A moment hierarchy for spins 5/2 on a polyhedron of 6 triangles and 6 quadrilaterals

All 11 sites have spin s = 5/2. H = Σ J Sᵢ·Sⱼ over 21 bonds:
J = 1 on the path 1–2–…–11, 1–5, 1–10, 2–4, 2–9, 3–7, 3–9, 4–6, 5–11, 6–11, 8–10, 8–11
It has 3.6×10⁸ states and 12 site symmetries. Enclose its ground-state energy E₀.

Bounds are rounded outwards (lower ones down, upper ones up). Gaps and percentages come from the printed bounds.

Luttinger–Tisza. As a matrix, J + diag(μ) ⪰ 0 for μ = 3 on {1,7}, 2 on {2,3,5,6,8,10} and 4 on {4,9,11}. Then H + ½Σ μSᵢ² is a sum of squares, and E₀ ≥ −½Σ μ s(s+1) = −½(2×3×8.75 + 6×2×8.75 + 3×4×8.75) ≥ −131.25. With s² instead, unentangled states have ⟨H⟩ ≥ −93.75.

Or split H into solvable pieces and their symmetry images, and add up the minima. S(A) sums the spins on the sites A:
  0.5 S₄·S(2,3,5,6) ≥ −0.5×(5/2)×(10 + 1) = −13.75; likewise S₉·S(2,3,8,10) and S₁₁·S(5,6,8,10)
  S₁·S(2,5,10) ≥ −(5/2)×(15/2 + 1) = −21.25; likewise S₇·S(3,6,8)
  0.25 S(2,3,4)² ≥ 0.25×(1/2)×(3/2) = 0.1875; likewise S(2,3,9)², S(4,5,6)², S(5,6,11)², S(8,9,10)² and S(8,10,11)²
Pairs in several pieces get their full J: 2×0.5 = 1 on 2–3, 2–4 (and pairs equivalent by symmetry). Subtract the squares' s(s+1) terms, 4.5×8.75 = 39.375. So E₀ ≥ −3×13.75 − 2×21.25 + 6×0.1875 − 39.375 = −122. Luttinger–Tisza's optimum would make S₁·S(2,5,10) ≈ −26.2, below its minimum.

From above, couple spins of sizes a and b to c (a ⊗ b → c), step by step. In a coupled state Sᵢ acts as gᵢS(A) (projection theorem), with g = 1 at first. Joining A to B adds the energy K times the product S(A)·S(B), where K = Σ J gᵢgⱼ over the bonds between them:
  Align S(2,5,10) to 15/2: g = 1/3.
  Align S(3,6,8) to 15/2: g = 1/3.
  Align S(4,9,11) to 15/2: g = 1/3.
  S₁ with S(2,5,10), 5/2 ⊗ 15/2 → 5: product (30 − 8.75 − 63.75)/2 = −21.25, K = 3×1×(1/3) = 1, energy −21.25; g scales by (8.75 − 21.25)/30 = −5/12 and 17/12.
  S(3,6,8) with S₇, 15/2 ⊗ 5/2 → 5: product (30 − 63.75 − 8.75)/2 = −21.25, K = 3×1×(1/3) = 1, energy −21.25; g scales by (63.75 − 21.25)/30 = 17/12 and −5/12.
  S(1,2,5,10) with S(3,6,7,8), 5 ⊗ 5 → 10: product (110 − 30 − 30)/2 = 25, K = 3×1×(17/36)×(17/36) = 289/432, energy 7225/432; g scales by 1/2 and 1/2.
  S(1,2,3,5,6,7,8,10) with S(4,9,11), 10 ⊗ 15/2 → 5/2: product (8.75 − 110 − 63.75)/2 = −82.5, K = 12×1×(17/72)×(1/3) = 17/18, energy −935/12.
So E₀ ≤ −2×21.25 + 7225/432 − 935/12 < −103.69, with S = 5/2.

Matrix-product states of spin 5/2 keeping 10, 30, 100 and 300 multiplets (15 s) certify E₀ ≤ −99.97, −105.03, −105.221 and −105.227. From below, minimize ⟨H⟩ over moments that obey ⟨O†O⟩ ≥ 0 for O in a growing span of operators, and two commutator conditions that any ground state meets. Quadratics are Sᵢ·Sⱼ, Sᵢ×Sⱼ and the symmetric traceless tensors SᵢᵃSⱼᵇ (also with i = j). Gaps are relative to the best trial energy, −105.227:
  the identity and the 11 spins, which is Luttinger–Tisza with the best μ (10 moments, <0.1 s): E₀ ≥ −131.25, gap 25%
  + quadratics on the 21 bonds (91 moments, <0.1 s): E₀ ≥ −106.50, gap 1.2%
  + quadratics on 48 pairs within distance 2 (180 moments, 0.2 s): E₀ ≥ −105.56, gap 0.32%
  + quadratics on all 55 pairs (181 moments, 0.2 s): E₀ ≥ −105.45, gap 0.21%
  + ⟨[H, Sᵢ·Sⱼ×Sₖ]⟩ = 0 (181 moments, 0.2 s): E₀ ≥ −105.44, gap 0.20%
  + ⟨[O†, [H, O]]⟩ ≥ 0 (181 moments, 0.6 s): E₀ ≥ −105.40, gap 0.16%
  + Sᵢ(Sⱼ·Sₖ) and Sᵢ·Sⱼ×Sₖ on connected sites (1229 moments, 3 s): E₀ ≥ −105.242, gap 0.014%
So −9.5675 ≤ E₀/11 ≤ −9.5660. Entanglement gains at least −93.75 + 105.227 = 11.477, and the enclosure's width, 0.015, is 0.13% of that.

The quadratics gain 25.8 in reaching −105.45. That bound falls to −107.67 (9% of the gain lost) without Sᵢ·Sⱼ, falls to −123.91 (72% of the gain lost) without Sᵢ×Sⱼ and barely changes without the tensors.

Uncertified mean ⟨Sᵢ·Sⱼ⟩ in the last relaxation (trial state in brackets), for 46 of the 55 pairs:
  distance 1: −7.04 (−7.04) on 6 pairs like 1–2, 5.51 (5.63) on 3 pairs like 2–3, −6.63 (−6.66) on 12 pairs like 2–4
  distance 2: −4.90 (−5.01) on 6 pairs like 1–3, 5.68 (5.71) on 6 pairs like 1–4, 6.13 (6.13) on 6 pairs like 2–5, 5.41 (5.53) on 6 pairs like 2–6
  distance 3: 4.40 (4.49) on 1–7
The pieces' gap of 16% arises as the trial state's unrounded correlations give 0.5 S₄·S(2,3,5,6) ≈ −13.31 against −13.75, S₁·S(2,5,10) ≈ −21.13 against −21.25 and 0.25 S(2,3,4)² ≈ 2.7 against 0.1875.

With ⟨H⟩ at most the trial energy, quadratics and commutators certify that in any ground state ⟨Sᵢ·Sⱼ⟩, averaged over the 3 pairs like 2–3, is in [3.31, 5.73], out of [−8.75, 6.25]. Likewise 3.5 ≤ S(S+1) ≤ 9.3, so the total spin is between 3/2 and 5/2.